Spin-3/2 Ising model on the fcc lattice, with J₁, J₂, J₃, h and D

The infinite fcc lattice consists of the integer points (x, y, z) with x + y + z even, with metric R² = x² + y² + z². Each site has a doubled spin S = ±1 or ±3, and H = Σ J SᵢSⱼ + Σ D Sᵢ² − Σ h Sᵢ, counting each pair once, with couplings labelled by symmetry class.

class | R² | example | pairs per site
1 | 2 | (0,0,0) to (1,1,0) | 6
2 | 4 | (0,0,0) to (2,0,0) | 3
3 | 6 | (0,0,0) to (2,1,1) | 12

Bound the ground-state energy per site, E₀, for (J₁, J₂, J₃, h, D) = (4, 1, −1, 1, 16), (20, 7, −4, 512, −6) and (5, 4, −3, 28, 22).

With spatial averages M = ⟨S⟩, Q = ⟨S²⟩ and C = ⟨SᵢSⱼ⟩, the energy per site is E = 6J₁C₁ + 3J₂C₂ + 12J₃C₃ − hM + DQ. An inequality that holds in every state of a small cluster can be averaged over all the cluster's symmetry images. That makes it a linear constraint on these moments in any configuration, periodic or not. Below, a, b, c, … are the values on a cluster's sites, in order, and brackets give the classes of their pairs. Each step adds a constraint that the last optimum violates, and minimizes E again. The steps were picked from a wider search, with the final certificate known.

For (4, 1, −1, 1, 16), E = −M + 16Q + 24C₁ + 3C₂ − 12C₃. Term by term, E ≥ −338 at the moments (M, Q, C₁, C₂, C₃) = (3, 1, −9, −9, 9).
On the site a (0,0,0), ⟨(a−2)²⟩ = 4 − 4M + Q ≥ 1, as the sum is odd, so L₁ = 3 − 4M + Q ≥ 0. It was −8 at the last optimum; now linear programming gives E ≥ −336 at (1, 1, −9, −9, 9).
On (0,0,0), (2,1,1) [in class 3], (a−b+1)² ≥ 1 gives L₂ = Q − C₃ ≥ 0. It was −8; now E ≥ −240 at (1, 1, −9, −9, 1).
On (0,0,0), (1,1,0) [in class 1], (a+b+1)² ≥ 1 gives L₃ = 2M + Q + C₁ ≥ 0. It was −6; now E ≥ −225 at (2, 5, −9, −9, 5).
On the sites of L₃, (a+b−1)² ≥ 1 gives L₄ = −2M + Q + C₁ ≥ 0. It was −8; now E ≥ −207 at (0, 9, −9, −9, 9).
On the triangle a (2,0,0), b (1,1,0), c (0,−1,1) [ab in class 1; ac, bc in 3], (a+b−c)² ≥ 1 gives L₅ = −1 + 3Q + 2C₁ − 4C₃ ≥ 0. It was −28; now E ≥ −123 at (0, 9, −9, −9, 2).
On the regular tetrahedron a (0,0,0), b (1,1,0), c (1,0,1), d (0,1,1) [all pairs in class 1], ⟨(a+b+c+d−1)²⟩ = 1 − 8M + 4Q + 12C₁ ≥ 1, so L₆ = −2M + Q + 3C₁ ≥ 0. It was −18; now E ≥ −159/4 at (−9/4, 9, −9/2, −9, 17/4).
On a (0,0,0), b (1,1,0), c (2,1,1), d (1,2,1), e (0,0,2) [ab, bc, bd, cd in 1; ae in 2; ac, ad, be, ce, de in 3], ⟨(b+c+d−a−e)²⟩ = 5Q + 4C₁ + 2C₂ − 10C₃ ≥ 1, so L₇ = −1 + 5Q + 4C₁ + 2C₂ − 10C₃ ≥ 0. It was −69/2; now E ≥ −71/20 at (−1/4, 1, −1/2, −9, −8/5).
On a (0,0,0), b (2,0,0), c (1,1,0), d (1,0,1), e (0,1,1) [ac, ad, ae, bc, bd, cd, ce, de in 1; ab in 2; be in 3], ⟨(a+b+c+d+e)²⟩ = 5Q + 16C₁ + 2C₂ + 2C₃ ≥ 1, so L₈ = −1 + 5Q + 16C₁ + 2C₂ + 2C₃ ≥ 0. It was −126/5; now E ≥ 5 at (0, 1, −1/3, 1/3, 1/3).
The certificate is E − 5 = (9/4)L₅ + (1/2)L₆ + (1/2)L₇ + L₈ + (5/4)(−1 + Q), in which no term is negative. From above, a search of periodic cells suggests S = −1 where 2x + z ≡ 0, 1 mod 4; otherwise S = +1 (4-site cell). Per cell SᵢSⱼ sums to −8 over 24, 4 over 12 and 16 over 48 pairs, which matches the optimum, so E₀ = 5.
Relative to the ordering energy (a uniformly random configuration’s energy minus this one’s), 80 − 5 = 75, the gap went 457%, 455%, 327%, 307%, 283%, 171%, 60%, 11%, 0, and dropping one constraint reopens it to 3.0% (L₅), 0.44% (L₆), 13% (L₇) or 11% (L₈). For general couplings the multipliers are (4J₁ − 14J₂ − 8J₃ − h)/4 on L₅, h/2 on L₆, (17J₂ + h − 4J₁ − 4J₃)/12 on L₇, (4J₁ + J₂ + 4J₃ − h)/12 on L₈ and (12J₂ + 24J₃ + h + 4D − 12J₁)/4 on (−1 + Q). Varying h alone, the proof holds for 0 ≤ h ≤ 10.

For (20, 7, −4, 512, −6), E = −512M − 6Q + 120C₁ + 21C₂ − 48C₃. With L₁ to L₈, E ≥ −10023/5 at (3, 9, −1, −9, 11/5).
On the sites of L₃, (a+b−3)² ≥ 1 gives L₉ = 4 − 6M + Q + C₁ ≥ 0. It was −6; now E ≥ −7521/5 at (15/8, 9, −7/4, −9, 19/10).
On (0,0,0), (2,0,0) [in class 2], (a+b−1)² ≥ 1 gives L₁₀ = −2M + Q + C₂ ≥ 0. It was −15/4; now E ≥ −29229/20 at (15/8, 9, −7/4, −21/4, 53/20).
On the sites of L₃, −3a − 3b + ab ≥ −9 in all 4² states, so L₁₁ = 9 − 6M + C₁ ≥ 0. It was −4; now E ≥ −12580/11 at (25/22, 9, −24/11, −74/11, 24/11).
On the tetrahedron a (0,−1,−1), b (2,0,0), c (1,1,0), d (1,0,1), add these lines, whose means follow the arrows:
  3a − 3(b + c + d) → −6M
  bc + bd + cd → 3C₁
  −(ab + ac + ad) → −3C₃
Over 4⁴ states the least sum is −18, so L₁₂ = 6 − 2M + C₁ − C₃ ≥ 0. It was −7/11; now E ≥ −30035/27 at (31/27, 9, −19/9, −181/27, 43/27).
On the regular octahedron a (1,0,−1), b (1,−1,0), c (0,0,0), d (2,0,0), e (1,1,0), f (1,0,1) [ab, ac, ad, ae, bc, bd, bf, ce, cf, de, df, ef in 1; af, be, cd in 2], ⟨(a+b+c+d+e+f−11)²⟩ = 121 − 132M + 6Q + 24C₁ + 6C₂ ≥ 1, so L₁₃ = 20 − 22M + Q + 4C₁ + C₂ ≥ 0. It was −308/27; now E ≥ −4553/5 at (13/5, 9, 33/5, 9/5, 37/5).
On the sites of L₁₀, −3a − 3b + ab ≥ −9 in all 4² states, so L₁₄ = 9 − 6M + C₂ ≥ 0. It was −24/5; now E ≥ −895 at (2, 9, 3, 3, 5).
The certificate is E + 895 = L₁₁ + 48L₁₂ + (71/4)L₁₃ + (13/4)L₁₄ + (95/4)(9 − Q). Take S = −3 where 3x + 5y − z ≡ 0 mod 12; otherwise S = +3 (6-site cell). Per cell SᵢSⱼ sums to 108 over 36, 54 over 18 and 360 over 72 pairs, which matches the optimum, so E₀ = −895.
Relative to the ordering energy, −30 + 895 = 865, the gap went 128%, 70%, 65%, 29%, 25%, 1.8%, 0, and dropping one constraint reopens it to 0.23% (L₁₁), 14% (L₁₂), 14% (L₁₃) or 1.8% (L₁₄). As M = 2 − (1/2)L₁₁ + (1/8)L₁₃ − (1/8)L₁₄ + (1/8)(9 − Q), any configuration within ε of E₀ has 2 − (1/2)ε ≤ M ≤ 2 + (1/142)ε.

For (5, 4, −3, 28, 22), E = −28M + 22Q + 30C₁ + 12C₂ − 36C₃. With L₁ to L₁₄, E ≥ −1740/43 at (28/43, 379/43, −101/43, −219/43, 101/43).
On a (1,0,−1), b (1,−1,0), c (0,0,0), d (2,0,0), e (0,1,1), f (2,1,1) [ab, ac, ad, bc, bd, ce, df in 1; cd, ef in 2; ae, af, be, bf, cf, de in 3], ⟨(a+b+c+d−e−f−1)²⟩ = 1 − 4M + 6Q + 6C₁ + 4C₂ − 12C₃ ≥ 1, so L₁₅ = −2M + 3Q + 3C₁ + 2C₂ − 6C₃ ≥ 0. It was −266/43; now E ≥ −79/9 at (79/72, 25/9, −7/36, 77/36, 59/36).
On the tetrahedron a (0,−1,−1), b (2,0,0), c (1,1,0), d (1,0,1) [bc, bd, cd in 1; ab, ac, ad in 3], ⟨(b+c+d−a−1)²⟩ = 1 − 4M + 4Q + 6C₁ − 6C₃ ≥ 1, so L₁₆ = −2M + 2Q + 3C₁ − 3C₃ ≥ 0. It was −77/36; now E ≥ −8 at (1, 2, 0, 0, 2/3).
On the sites of L₁₃, ⟨(a+b+c+d+e+f−3)²⟩ = 9 − 36M + 6Q + 24C₁ + 6C₂ ≥ 1, so L₁₇ = 4 − 18M + 3Q + 12C₁ + 3C₂ ≥ 0. It was −8; now E ≥ −8/3 at (1, 4/3, 2/3, 2/3, 8/9).
The certificate is E + 8/3 = (2/3)L₁₀ + (14/3)L₁₅ + (8/3)L₁₆ + (2/3)L₁₇. Take S = −1 where 3x + 5y − z ≡ 0 mod 12; otherwise S = +1 (6-site cell). Per cell SᵢSⱼ sums to 12 over 36, 6 over 18 and 40 over 72 pairs, and the moments are (2/3, 1, 1/3, 1/3, 5/9), so E₀ = −8/3.
Relative to the ordering energy, 110 + 8/3 = 338/3, the gap went 34%, 5.4%, 4.7%, 0, and dropping one constraint reopens it to 5.4% (L₁₅), 2.0% (L₁₆) or 4.7% (L₁₇). Dropping just L₁₀ costs nothing. The simpler choice of S = −1 where x − z ≡ 0 mod 3; otherwise S = +1 (3-site cell) has moments (1/3, 1, −1/9, 1/9, 1/3), so the certificate's nonzero terms are L₁₀ = 4/9 and L₁₅ = 2/9, and it lies (2/3)·(4/9) + (14/3)·(2/9) = 4/3 above the lower bound.

The searches whose results were kept took 0.9 s.